Ising model on the close-packed bilayer, with J₁, J₁′ and J₂

The infinite close-packed bilayer consists of the integer points (x, y, z) with z = 0 or 1 and x − y ≡ z mod 3, with metric R² = x² + xy + y² + 2z². Each site has a spin σ = ±1, and H = Σ J σᵢσⱼ, counting each pair once, with couplings labelled by symmetry class.

class | R² | example | pairs per site
1 | 3 | (0,0,0) to (1,1,0), Δz = 0 | 3
1′ | 3 | (0,0,0) to (1,0,1), Δz = ±1 | 3/2
2 | 6 | (0,0,0) to (0,2,1) | 3/2

Bound the ground-state energy per site, E₀, for (J₁, J₁′, J₂) = (3, 3, 1), (5, −5, −1), (1, −1, −1) and (3, 1, 2).

With spatial averages C = ⟨σᵢσⱼ⟩, the energy per site is E = 3J₁C₁ + (3/2)J₁′C₁′ + (3/2)J₂C₂. An inequality that holds in every state of a small cluster can be averaged over all the cluster's symmetry images. That makes it a linear constraint on these moments in any configuration, periodic or not. Below, a, b, c, … are the values on a cluster's sites, in order, and brackets give the classes of their pairs. Each step adds a constraint that the last optimum violates, and minimizes E again. The steps were picked from a wider search, with the final certificate known.

For (3, 3, 1), E = 9C₁ + (9/2)C₁′ + (3/2)C₂. Term by term, E ≥ −15 at the moments (C₁, C₁′, C₂) = (−1, −1, −1).
On the equilateral triangle a (0,0,0), b (1,1,0), c (−1,2,0) [all pairs in class 1], ⟨(a+b+c)²⟩ = 3 + 6C₁ ≥ 1, as the sum is odd, so L₁ = 1 + 3C₁ ≥ 0. It was −2 at the last optimum; now linear programming gives E ≥ −9 at (−1/3, −1, −1).
On the equilateral triangle a (0,0,0), b (1,1,0), c (1,0,1) [ab in class 1; ac, bc in 1′], (a+b+c)² ≥ 1 gives L₂ = 1 + C₁ + 2C₁′ ≥ 0. It was −4/3; now E ≥ −6 at (−1/3, −1/3, −1).
On (0,0,0), (1,1,0), (0,2,1) [ab in 1; bc in 1′; ac in 2], (a+b+c)² ≥ 1 gives L₃ = 1 + C₁ + C₁′ + C₂ ≥ 0. It was −2/3; now E ≥ −5 at (−1/3, −1/3, −1/3).
On a (0,0,0), b (1,1,0), c (−1,2,0), d (1,0,1), e (0,2,1) [ab, ac, bc, de in 1; ad, bd, be, ce in 1′; ae, cd in 2], ⟨(a+b+c+d+e)²⟩ = 5 + 8C₁ + 8C₁′ + 4C₂ ≥ 1, so L₄ = 1 + 2C₁ + 2C₁′ + C₂ ≥ 0. It was −2/3; now E ≥ −4 at (−1/3, −1/3, 1/3).
The certificate is E + 4 = (7/4)L₁ + (3/4)L₂ + (3/2)L₄, in which no term is negative. From above, a search of periodic cells suggests σ = −1 only where y + 2z ≡ 0, 1 mod 4 (8-site cell). Per cell 16 of 24, 8 of 12 and 4 of 12 pairs are antiparallel, which matches the optimum, so E₀ = −4.
Relative to the ordering energy (a uniformly random configuration’s energy minus this one’s), 4, the gap went 275%, 125%, 50%, 25%, 0, and dropping one constraint reopens it to 88% (L₁), 13% (L₂) or 25% (L₄). For general couplings the multipliers are (4J₁ − J₁′ − 2J₂)/4 on L₁, (3J₁′ − 6J₂)/4 on L₂ and 3J₂/2 on L₄. Varying J₁′ alone, the proof holds for 2 ≤ J₁′ ≤ 10. Below 2 the structure is beaten by σ = −1 only where x + y + z ≡ 0 mod 2 (4-site cell), with moments (−1/3, 1/3, −1). Above 10 it is beaten by σ = −1 only where z ≡ 0 mod 2 (2-site cell), with moments (1, −1, −1).

For (5, −5, −1), E = 15C₁ − (15/2)C₁′ − (3/2)C₂. With L₁ to L₄, E ≥ −14 at (−1/3, 1, 1).
On the sites of L₂, (a+b−c)² ≥ 1 gives L₅ = 1 + C₁ − 2C₁′ ≥ 0. It was −4/3; now E ≥ −9 at (−1/3, 1/3, 1).
On the sites of L₃, (a+b−c)² ≥ 1 gives L₆ = 1 + C₁ − C₁′ − C₂ ≥ 0. It was −2/3; now E ≥ −8 at (−1/3, 1/3, 1/3).
On the sites of L₄, ⟨(a+b+c−d−e)²⟩ = 5 + 8C₁ − 8C₁′ − 4C₂ ≥ 1, so L₇ = 1 + 2C₁ − 2C₁′ − C₂ ≥ 0. It was −2/3; now E ≥ −7 at (−1/3, 1/3, −1/3).
The certificate is E + 7 = (13/4)L₁ + (9/4)L₅ + (3/2)L₇. Take σ = −1 only where y ≡ 0, 1 mod 4 (8-site cell). Per cell 16 of 24, 4 of 12 and 8 of 12 pairs are antiparallel, which matches the optimum, so E₀ = −7.
Relative to the ordering energy, 7, the gap went 100%, 29%, 14%, 0, and dropping one constraint reopens it to 23% (L₁), 21% (L₅) or 14% (L₇). The simpler choice of σ = −1 only where x + y + z ≡ 0 mod 2 (4-site cell) has moments (−1/3, 1/3, −1), so the certificate's nonzero term is L₇ = 2/3, and it lies (3/2)·(2/3) = 1 above the lower bound.

For (1, −1, −1), E = 3C₁ − (3/2)C₁′ − (3/2)C₂. With L₁ to L₇, E ≥ −2 at (−1/3, −1/3, 1).
The certificate is E + 2 = (1/2)L₁ + (3/4)L₇ + (3/4)(1 − C₂). Take σ = −1 only where x + y ≡ 0 mod 2 (4-site cell). Per cell 8 of 12, 4 of 6 and 0 of 6 pairs are antiparallel, which matches the optimum, so E₀ = −2.
As C₁′ = −1/3 + (1/3)L₁ − (1/2)L₇ + (1/2)(1 − C₂), any configuration within ε of E₀ has −1/3 − (2/3)ε ≤ C₁′ ≤ −1/3 + (2/3)ε.

For (3, 1, 2), E = 9C₁ + (3/2)C₁′ + 3C₂. With L₁ to L₇, E ≥ −11/2 at (−1/3, 1/3, −1).
The certificate is E + 11/2 = (5/2)L₁ + (3/4)L₄ + (9/4)(1 + C₂). Take σ = −1 only where x + y + z ≡ 0 mod 2 (4-site cell). Per cell 8 of 12, 2 of 6 and 6 of 6 pairs are antiparallel, which matches the optimum, so E₀ = −11/2.
Relative to the ordering energy, 11/2, dropping one constraint reopens the gap to 2.3% (L₁). Dropping just L₄ costs nothing. For general couplings the multipliers are (2J₁ − J₁′)/2 on L₁, 3J₁′/4 on L₄ and (6J₂ − 3J₁′)/4 on (1 + C₂). Varying J₁′ alone, the proof holds for 0 ≤ J₁′ ≤ 4. Above 4 the structure is beaten by σ = −1 only where y + 2z ≡ 0, 1 mod 4 (8-site cell), with moments (−1/3, −1/3, 1/3).

The searches whose results were kept took 0.4 s.